Squares of differential operators for a position-dependent mass

(a) On the line, with p = −i d/dx, let H = px²p + p² + 4x⁴ − 6x. Enclose E₀, the infimum of ⟨H⟩.
(b) As in (a), with H = 3px²p + p² + 4x⁴ − 6x.

Bounds are rounded outwards (lower ones down, upper ones up). Gaps and percentages come from the rounded numbers as printed.

(a) H is real, so take ψ real. Products are reduced by parts: ∫fψψ′ = −½∫f′ψ².

The squares
  4‖x²ψ + (7/20)ψ′ − (2/5)ψ‖² = ⟨(49/100)p² + 4x⁴ − (16/5)x² − (14/5)x + 16/25⟩
  ‖xψ′‖² = ⟨px²p⟩
  (51/100)‖ψ′ + (40/17)xψ − (64/51)ψ‖² = ⟨(51/100)p² + (48/17)x² − (256/85)x − 506/1275⟩
  (32/85)‖xψ − (1/4)ψ‖² = ⟨(32/85)x² − (16/85)x + 2/85⟩
add up to ⟨H + 4/15⟩, so E₀ ≥ −4/15 > −0.267.

Mixing xψ′ into the squares does better:
  4‖x²ψ + (19/40)xψ′ + (3/40)ψ′ − (1/10)ψ‖² = ⟨(361/400)px²p + (57/200)pxp + (9/400)p² + 4x⁴ − (13/2)x² − (3/5)x + 23/100⟩
  (39/400)‖xψ′ − (19/13)ψ′ − (40/13)xψ + (20/13)ψ‖² = ⟨(39/400)px²p − (57/200)pxp + (1083/5200)p² + (12/13)x² − (21/65)x − 93/260⟩
  (10/13)‖ψ′ + (67/25)xψ − (309/250)ψ‖² = ⟨(10/13)p² + (8978/1625)x² − (41406/8125)x − 72019/81250⟩
  (13/250)‖xψ + (12/65)ψ‖² = ⟨(13/250)x² + (12/625)x + 72/40625⟩
These add up to ⟨H − 329/325⟩, so E₀ ≥ 329/325 > 1.012.

The state e^(−13(x − 2/5)²/10) has ⟨px²p⟩ = 479/500, ⟨p²⟩ = 13/10, ⟨x⁴⟩ = 135691/422500 and ⟨x⟩ = 2/5, so E₀ ≤ 479/500 + 13/10 + 135691/105625 − 12/5 < 1.143.

So 1.012 ≤ E₀ ≤ 1.143, a gap of 3.4% of the height above the least value of H's Weyl symbol (3.87). Numerically (uncertified) E₀ ≈ 1.1276. On the same scale the lower bounds −0.267 and 1.012 miss it by 36% and 3.0%, and the upper by 0.40%.

(b) The squares
  4‖x²ψ + (7/20)ψ′ − (2/5)ψ‖² = ⟨(49/100)p² + 4x⁴ − (16/5)x² − (14/5)x + 16/25⟩
  3‖xψ′‖² = ⟨3px²p⟩
  (51/100)‖ψ′ + (40/17)xψ − (64/51)ψ‖² = ⟨(51/100)p² + (48/17)x² − (256/85)x − 506/1275⟩
  (32/85)‖xψ − (1/4)ψ‖² = ⟨(32/85)x² − (16/85)x + 2/85⟩
add up to ⟨H + 4/15⟩, so E₀ ≥ −4/15 > −0.27.

Mixing xψ′ into the squares does better:
  4‖x²ψ + (41/48)xψ′ − (1/24)ψ′ + (7/48)ψ‖² = ⟨(1681/576)px²p − (41/144)pxp + (1/144)p² + 4x⁴ − (109/12)x² + (1/3)x − 119/288⟩
  (47/576)‖xψ′ + (82/47)ψ′ + (240/47)xψ − ψ‖² = ⟨(47/576)px²p + (41/144)pxp + (1681/6768)p² + (100/47)x² − (5/3)x − 7631/13536⟩
  (35/47)‖ψ′ + (641/210)xψ − (141/140)ψ‖² = ⟨(35/47)p² + (410881/59220)x² − (641/140)x − 119837/78960⟩
  (11/630)‖xψ − (111/44)ψ‖² = ⟨(11/630)x² − (37/420)x + 1369/12320⟩
These add up to ⟨H − 839/352⟩, so E₀ ≥ 839/352 > 2.38.

The state e^(−7(x − 1/3)²/6) has ⟨px²p⟩ = 95/108, ⟨p²⟩ = 7/6, ⟨x⁴⟩ = 4651/15876 and ⟨x⟩ = 1/3, so E₀ ≤ 95/36 + 7/6 + 4651/3969 − 2 = 47269/15876 < 2.98.

So 2.38 ≤ E₀ ≤ 2.98, a gap of 13% of the height above the least value of H's Weyl symbol (4.55). Numerically (uncertified) E₀ ≈ 2.802. On the same scale the lower bounds −0.27 and 2.38 miss it by 68% and 9.3%, and the upper by 3.9%.